Delsarte–Yudin bounds for 62 particles on the sphere S² with the double-Gaussian potential exp(−4r²) − 0.5 exp(−12r²)

N = 62 classical particles lie on the unit sphere in ℝ³, and r is the chord between two. The energy E sums exp(−4r²) − 0.5 exp(−12r²) over all 1891 pairs, and E₀ is its minimum. Particles may coincide.

Bounds are rounded outwards (lower ones down, upper ones up). Gaps and the slack on the trial come from the printed bounds, and shares of the slack are rounded so that they add up.

Write exp(−4r²) − 0.5 exp(−12r²) as f(t), with t = x·y = 1 − r²/2. The zonal polynomials of S² are P₁ = t, P₂ = (3t² − 1)/2, P₃ = (5t³ − 3t)/2, P₄ = (35t⁴ − 30t² + 3)/8, P₅ = (63t⁵ − 70t³ + 15t)/8, … By the addition theorem, each structure factor S_k = 1 + (1/31) Σ_pairs P_k(t) is a sum of squares. For h = Σ c_k P_k,
E = 1922 c₀ − 31 h(1) + Σ_pairs (f − h) + 31 Σ_(k≥1) c_k S_k,
so E₀ ≥ 1922 c₀ − 31 h(1) if h ≤ f and c₁, c₂, … ≥ 0. Numerically f = 0.0521 + 0.134 P₁ + 0.164 P₂ + 0.143 P₃ + 0.0926 P₄ + 0.0405 P₅ + 0.00222 P₆ − 0.0186 P₇ − 0.0256 P₈ − 0.0244 P₉ + … The negative P₇ term rules out h = f.

Linear programs find h, and interval arithmetic proves h ≤ f. The dual optimum (uncertified) gives a particle w partners at each contact point t, and its first negative S_k shows the least degree worth trying next.
degree | t (w) with w ≥ 0.01 | f(t) | lower bound | next S_k ≤ −0.002 (k ≤ 30) | seconds
1 | −0.016 (61) | 0.0003 | 0.5 | S₂ = −29 | 0.04
2 | −1 (15.2), 0.311 (45.8) | 1×10⁻⁷, 0.004 | 5.7 | S₃ = −32 | 0.04
3 | −0.585 (30.5), 0.55 (30.5) | 3×10⁻⁶, 0.027 | 25.9 | S₄ = −22 | 0.06
4 | −1 (6.8), −0.303 (31.2), 0.66 (23) | 1×10⁻⁷, 3×10⁻⁵, 0.066 | 47.0 | S₅ = −23 | 0.08
5 | −0.794 (15.8), −0.081 (25.6), 0.662 (18), 1 (1.7) | 6×10⁻⁷, 0.0002, 0.067, 0.5 | 63.47 | S₆ = −10 | 0.05
7 | −1 (2.5), −0.707 (15.1), −0.077 (22.4), 0.616 (18.5), 1 (2.5) | 1×10⁻⁷, 1×10⁻⁶, 0.0002, 0.046, 0.5 | 65.32 | S₉ = −7.0 | 0.07
9 | −0.941 (4.6), −0.659 (13.8), −0.063 (21.8), 0.619 (18.3), 1 (2.5) | 2×10⁻⁷, 2×10⁻⁶, 0.0002, 0.047, 0.5 | 65.38 | S₁₀ = −7.5 | 0.06
12 | −1 (0.65), …, −0.231 (12.8), 0.028 (11.8), 0.615 (18.2), 1 (2.5) | 1×10⁻⁷, …, 5×10⁻⁵, 0.0004, 0.046, 0.5 | 65.56 | S₁₈ = −0.024 | 0.07
30 | −0.999 (0.64), …, −0.224 (7.4), 0.027 (11.7), 0.615 (18.2), 1 (2.5) | 1×10⁻⁷, …, 6×10⁻⁵, 0.0004, 0.046, 0.5 | 65.56 | – | 0.1

The best of 300 descents puts the particles on 20 sites, to within r = 0.02: 4 sites holding 4, 14 sites holding 3 and 2 sites holding 2. Between sites t runs from −0.995 to 0.76. Its S_k start 0.014, 0.016, 0.00058, 0.020, 0.071, 0.61, 4.7, 14, 1.4. Its verified energy gives 65.56 ≤ E₀ ≤ 67.02. Random positions average 98.49, so the correlation energy (the amount that the upper bound saves) is 31.47. Relative to the correlation energy, the gap is 211% at degree 1, 195% at 2, 131% at 3, 64% at 4, 11% at 5, 5.4% at 7, 5.2% at 9, 4.6% at 12 and 4.6% at 30.

A short certificate is exactly
h = 0.04199 + 0.1084 P₁ + 0.1311 P₂ + 0.111 P₃ + 0.0694 P₄ + 0.0306 P₅ + 0.0075 P₆,
with h ≤ f proved on 16 subintervals. It has h(1) = 0.49999 against f(1) = 0.5, so E₀ ≥ 65.20. Its slack on the trial is 1.82. From unrounded values, the S_k supply 20.3% of that, including S₁ (2.7%), S₂ (3.6%), S₄ (2.4%), S₅ (3.7%) and S₆ (7.8%). The table shares out the rest, assigning the trial's pairs to the nearest local minimum of f − h.
t | P₁, P₂, P₃, P₄, P₅, P₆ | f | h | pairs | share of slack
−1 | −1, 1, −1, 1, −1, 1 | 1×10⁻⁷ | −0.00001 | 96 | 1.1%
−0.706 | −0.706, 0.248, 0.179, −0.407, 0.374, −0.145 | 1×10⁻⁶ | −0.00008 | 499 | 5.2%
−0.078 | −0.078, −0.491, 0.116, 0.352, −0.142, −0.273 | 0.00018 | 0.00009 | 680 | 16.1%
0.616 | 0.616, 0.069, −0.34, −0.418, −0.192, 0.132 | 0.04628 | 0.04624 | 548 | 57.3%
1 | 1, 1, 1, 1, 1, 1 | 0.50000 | 0.49999 | 68 | under 0.1%

The same h gives E₀ ≥ 0.020995N² − 0.249995N for every N.
N | lower | trial's sites × occupancy | upper
60 | 60.58 | 2×4 + 16×3 + 2×2 | 62.31
61 | 62.87 | 5×4 + 13×3 + 1×2 | 64.71
62 | 65.20 | 4×4 + 14×3 + 2×2 | 67.02
63 | 67.57 | 4×4 + 15×3 + 1×2 | 69.44
64 | 69.99 | 8×4 + 10×3 + 1×2 | 71.80

Must particles come close? If all pairs have r ≥ r₀, h ≤ f is only needed there, and degree 30 gives E ≥ 65.67 for r₀ = 0.02, E ≥ 66.21 for r₀ = 0.05 and E ≥ 68.11 for r₀ = 0.1. The last exceeds the upper bound, so every ground state has a pair with r < 0.1.